Sturmian bounds for H₅⁴⁺ as a crossed bow tie

Nucleus 1 (charge 1) is at (0,0,0); nuclei 2,3 (charge 1) are at height z = 3, 1.25 from the z axis, at azimuths 0° and 180°; nuclei 4,5 (charge 1) are at height z = −3, 1.25 from the z axis, at azimuths 90° and 270°. They are held fixed. An electron in ℝ³, at distances r₁, …, r₅ from them, has H = −½Δ − 1/r₁ − … − 1/r₅ in atomic units. We enclose its ground energy E.

Bounds are rounded outwards (lower ones down, upper ones up), and the ratios Mv/v up for E's lower bound and down for its upper one. Gaps and percentages of −E come from the printed bounds.

The point group D₂d makes the sites within {2–5} equivalent. The table gives the distances Rᵢⱼ, the potential of the other charges Zⱼ, and ⟨H⟩ (rounded up) in each nucleus's own 1s orbital. Distances, overlaps and matrices are shown rounded, but used unrounded.
site | to 1 | to 2 | to 3 | to 4 | to 5 | Σ Zⱼ/Rᵢⱼ | 1s energy
1 | 0 | 3.25 | 3.25 | 3.25 | 3.25 | 1.23 | −1.72
2 | 3.25 | 0 | 2.5 | 6.25 | 6.25 | 1.03 | −1.51
Site 1 gives E ≤ −1.72, and merging all 5 units of charge gives E ≥ −12.5.

In the inner product of −½Δ + k²/2, k/rᵢ = Σₙ Pᵢₙ/n, where Pᵢₙ projects on the n² Sturmians of shell n about site i (hydrogen orbitals, all with exponent k). So H ≥ −k²/2 exactly when K = Σ ZᵢPᵢₙ/n is at most k (Birman–Schwinger). Past shell N, replacing 1/n by 1/(N+1) raises K and gives a lower bound on E, while replacing it by 0 gives an upper bound. As Σₙ Pᵢₙ = 1, either leaves a finite matrix.

For N = 1, K ≤ 2.5 + ½Σ ZᵢPᵢ₁, and that sum's nonzero eigenvalues are those of Mᵢⱼ = S(Rᵢⱼ)Zⱼ, with the overlap S(R) = (1+kR)e^(−kR). For a positive v, the top one lies between the least and greatest (Mv)ᵢ/vᵢ (Collatz–Wielandt). At k = 3.05, S(2.5) = 0.0042, S(3.25) = 0.00054 and the rest are under 0.0005. With v = 1 the greatest ratio is 1.005. So K ≤ 2.5 + 1.005/2 ≤ 3.05, and E ≥ −4.65125.
For the upper bound, K ≥ Σ ZᵢPᵢ₁. At k = 1.25, S(2.5) = 0.181, S(3.25) = 0.087 and S(6.25) = 0.0035. Here are M, with its columns summed over equivalent sites, and a v:
M | 1 | 2–5 | v | Mv/v
1 | 1 | 0.348 | 1 | 1.348
2 | 0.087 | 1.188 | 1 | 1.275
So K reaches 1.275 ≥ 1.25, and E ≤ −0.78125.

More shells, with k tuned, give these bounds in interval arithmetic. Only functions invariant under D₂d are needed, as the ground state is positive.
N | functions | tail 5/(N+1) | lower | upper | gap/(−E) | time
1 | 2 | 5/2 | −4.51 | −0.81 | 207% | 10 ms
2 | 6 | 5/3 | −2.77 | −1.07 | 95% | 10 ms
3 | 14 | 5/4 | −2.15 | −1.34 | 45% | 10 ms
4 | 27 | 1 | −1.94 | −1.52 | 24% | 10 ms
6 | 74 | 5/7 | −1.820 | −1.734 | 4.8% | 20 ms
8 | 156 | 5/9 | −1.800 | −1.767 | 1.8% | 40 ms
12 | 467 | 5/13 | −1.7909 | −1.7811 | 0.55% | 0.2 s
16 | 1040 | 5/17 | −1.7889 | −1.7845 | 0.25% | 3.3 s
20 | 1955 | 5/21 | −1.7882 | −1.7856 | 0.15% | 6.3 s
From N = 12 to 20 the gap falls like N^−2.6. The upper bound passes site 1's −1.72 by N = 6. An uncertified Ritz calculation in 215 Gaussians gives −1.7871.

A cut only misprices the weight beyond it. Here, uncertified, are the N = 20 trial state's weights ⟨Pᵢₙ⟩ in percent, the Gaussians' ⟨1/rᵢ⟩ = −∂E/∂Zᵢ, and the same derivative of the N = 2 lower bound.
site | n=1 | 2 | 3 | 4 | 5 | 6 | n>6 | ⟨1/rᵢ⟩ | at N=2
1 | 47.2 | 23.3 | 13.4 | 9.7 | 3.2 | 1.1 | 2.1 | 0.793 | 0.937
2 | 7.1 | 10.3 | 17.5 | 21.8 | 18.6 | 11.0 | 13.7 | 0.364 | 1.09
So ⟨−½Δ⟩ ≈ −1.787 + 0.793 + 4×0.364 ≈ 0.46. Cutting only some sites from 12 shells to 2 drops the lower bound from −1.791 to −2.725 for {2–5} (52% of −E) and −1.833 for {1} (2.4%).

Multiplying every length by t, at N = 12, with the nuclear repulsion U ≥ 2.670/t:
t | E | gap/(−E) | E + U at least
0.25 | [−4.7486, −4.7458] | 0.059% | 5.93
0.5 | [−2.9796, −2.9751] | 0.15% | 2.36
0.75 | [−2.2165, −2.2097] | 0.31% | 1.34
1 | [−1.7909, −1.7811] | 0.55% | 0.879
1.25 | [−1.524, −1.509] | 0.99% | 0.612
1.5 | [−1.345, −1.324] | 1.6% | 0.435
2 | [−1.134, −1.096] | 3.5% | 0.201